Whole electrons as constraints: H₂Br⁺ as the Br–H1 bond stretches, (8e, 6o)

The model geometry is C2v, with these bond lengths in Å: each Br–H 1.45. Angle: H1–Br–H2 93°. From there Br–H1 is set to r = 1.45, 2.9, 3.6 and 4.6 Å, the pieces moving rigidly. At each point H is the Coulomb Hamiltonian of 8 electrons in the 6 active orbitals of a ¹A′ CASSCF/cc-pVDZ solution, with 14 inner orbitals (10 a′, 4 a″) kept full. This finite model is defined by its integrals in double precision, and its lower bounds say nothing about the continuum.

The active orbitals are rotated to diagonalize their Löwdin population on one side of the bond, A (Br and H2), assigned to A if that exceeds ½, and made natural within each side. At 4.6 Å, A has orbitals 1, 2, 3, 4 and 5 of these (Cs labels):
1 (a″): Br 4pπ
2 (a′): Br 4s
3 (a′): σ(Br–H2); Br 4p 64%, H2 1s 33%
4 (a′): Br 4p
5 (a′): σ*(Br–H2); H2 1s 53%, Br 4p 33%, non-valence 10%
6 (a′): H1 1s

E(r) is H's lowest singlet eigenvalue, in millihartree (mEh) from −2573.231 hartree, and the stretching energy is E(4.6 Å) − E(1.45 Å). Do the density-matrix lower bounds share out fractions of an electron, and what does it buy to forbid that?

Energy bounds are rounded outwards (lower ones down, upper ones up). The gaps and percentages that follow come from the printed numbers, and are rounded up where marked ≤.

⟨H⟩ is linear in the one- and two-electron density matrices (the moments), so its minimum under conditions that every state obeys is a lower bound, here certified in interval arithmetic. The minimizing moments are called the optimum. With annihilators a, occupations n = a†a and their total N, ⟨B†B⟩ ≥ 0 for any linear combination B of monomials aa (D), a†a† (Q) or a†a (G). For aaa (T1) or a†aa (T2), the three-electron terms cancel in ⟨B†B + BB†⟩ ≥ 0. The moments are spin-invariant, and obey the sum rules ⟨X(N − 8)⟩ = ⟨XS_z⟩ = 0 for X = 1 or a†a.

A count K, meaning a sum of occupations with integer coefficients, has integer eigenvalues, so ⟨(K − j)(K − j − 1)⟩ ≥ 0 for every whole j. This cut is linear in the moments. It says that if ⟨K⟩ has the fractional part f, then K's variance is at least f(1 − f), where G only asks for 0.

Full CI gives a numerically exact trial state Ψ, and a stretching energy of 138.853 mEh. Each lower bound below is followed by its gap to the trial energy, as a share of that. N_A counts the active electrons on A, and is listed by its mean and variance (rounded and uncertified).
r | E ≤ | N_A in Ψ | E ≥ by DQG | its N_A | E ≥ by DQG+T1+T2 | its N_A
1.45 Å | 0.150 | 7.104, 0.390 | −1.013 (0.84%) | 7.103, 0.388 | 0.144 (0.0043%) | 7.104, 0.390
2.9 Å | 123.681 | 7.114, 0.113 | 121.825 (1.3%) | 7.114, 0.114 | 123.662 (0.014%) | 7.114, 0.113
3.6 Å | 136.875 | 7.019, 0.021 | 135.163 (1.2%) | 7.022, 0.023 | 136.867 (0.0058%) | 7.020, 0.021
4.6 Å | 139.003 | 7.001, 0.001 | 137.435 (1.1%) | 7.002, 0.002 | 139.001 (≤ 0.0015%) | 7.001, 0.001
At 4.6 Å neither optimum clearly breaks the cut for N_A, but other counts can still be too sharp.

At 4.6 Å, Ψ has the leading weights |222101⟩ 0.982, |220121⟩ 0.014, |212111⟩ 0.0016, |221111⟩ 0.00086 (digits are occupations), and the mean occupations 2.00, 2.00, 1.97, 1.00, 0.03, 1.00. The DQG optimum has 2.00, 2.00, 1.97, 1.01, 0.03, 1.00. A search over coefficients 0 and ±1 now adds, at first one at a time, cuts that are violated by over 0.001 (n with no arrow counts both spins). Each line describes the optimum under the cuts above it, only the first few are shown, and a sum marked ≈ was taken before rounding. From DQG, each line's cut is the best of up to six tried.

From DQG, where E ≥ 137.435:
K = n₁↑ + n₂↑ + n₄↑ + n₅↓ + n₆ − n₅↑ has the mean 3.4995 and the variance 0.2469, below 0.4995×0.5005 = 0.2500 (in Ψ, 3.4983 and 0.2544). Imposing ⟨(K − 3)(K − 4)⟩ ≥ 0 gives E ≥ 137.464, with 1.8% of the gap closed.
K = n₃↑ + n₆↑ − n₃↓ has the mean 0.4991 and the variance 0.2465, below 0.4991×0.5009 = 0.2500 (in Ψ, 0.4996 and 0.2503). Imposing ⟨K(K − 1)⟩ ≥ 0 gives E ≥ 137.646, with 13% of the gap closed so far.
K = n₅↑ + n₆↑ − n₅↓ has the mean 0.4993 and the variance 0.2488, below 0.4993×0.5007 = 0.2500 (in Ψ, 0.4996 and 0.2508). Imposing ⟨K(K − 1)⟩ ≥ 0 gives E ≥ 137.811, with 24% of the gap closed so far.

At 2.9 Å, the orbitals are 1 [Br 4pπ, a″], 2 [Br 4s, a′], 3 [σ(Br–H2), a′], 4 [Br 4p, a′], 5 [σ*(Br–H2), a′] and 6 [H1 1s, a′], with the first 5 on A. Ψ has the leading weights |222101⟩ 0.859, |222200⟩ 0.118, |220121⟩ 0.012, |222002⟩ 0.0055, and the mean occupations 2.00, 2.00, 1.97, 1.11, 0.03, 0.89. The DQG optimum has 2.00, 2.00, 1.97, 1.12, 0.03, 0.89.

From DQG, where E ≥ 121.825:
K = n₃↑ + n₅↑ + n₆↑ − n₃↓ − n₅↓ has the mean 0.4430 and the variance 0.2452, below 0.4430×0.5570 = 0.2468 (in Ψ, 0.4432 and 0.2483). Imposing ⟨K(K − 1)⟩ ≥ 0 gives E ≥ 121.931, with 5.7% of the gap closed.

The lower bounds after up to 12 such cuts each, with the share of each gap that the cut for N_A alone closes, and that all of them close (– if the search found none violated by over 0.001 at the start, or there was no gap):
r | DQG and cuts | N_A alone | all cuts | DQG+T1+T2 and cuts | N_A alone | all cuts
1.45 Å | −1.013 (0.84%) | – | – | 0.144 (0.0043%) | – | –
2.9 Å | 121.931 (1.3%) | – | 5.7% | 123.662 (0.014%) | – | –
3.6 Å | 135.439 (1.0%) | – | 16% | 136.867 (0.0058%) | – | –
4.6 Å | 137.811 (0.86%) | – | 24% | 139.001 (≤ 0.0015%) | – | –

At 4.6 Å, DQG with cuts (4.7 s, the whole search included) is still looser than DQG+T1+T2 without (1.7 s). In this orbital space the stretching energy is at least 137.435 − 0.150 = 137.285 mEh by DQG, and at least 139.001 − 0.150 = 138.851 by DQG+T1+T2.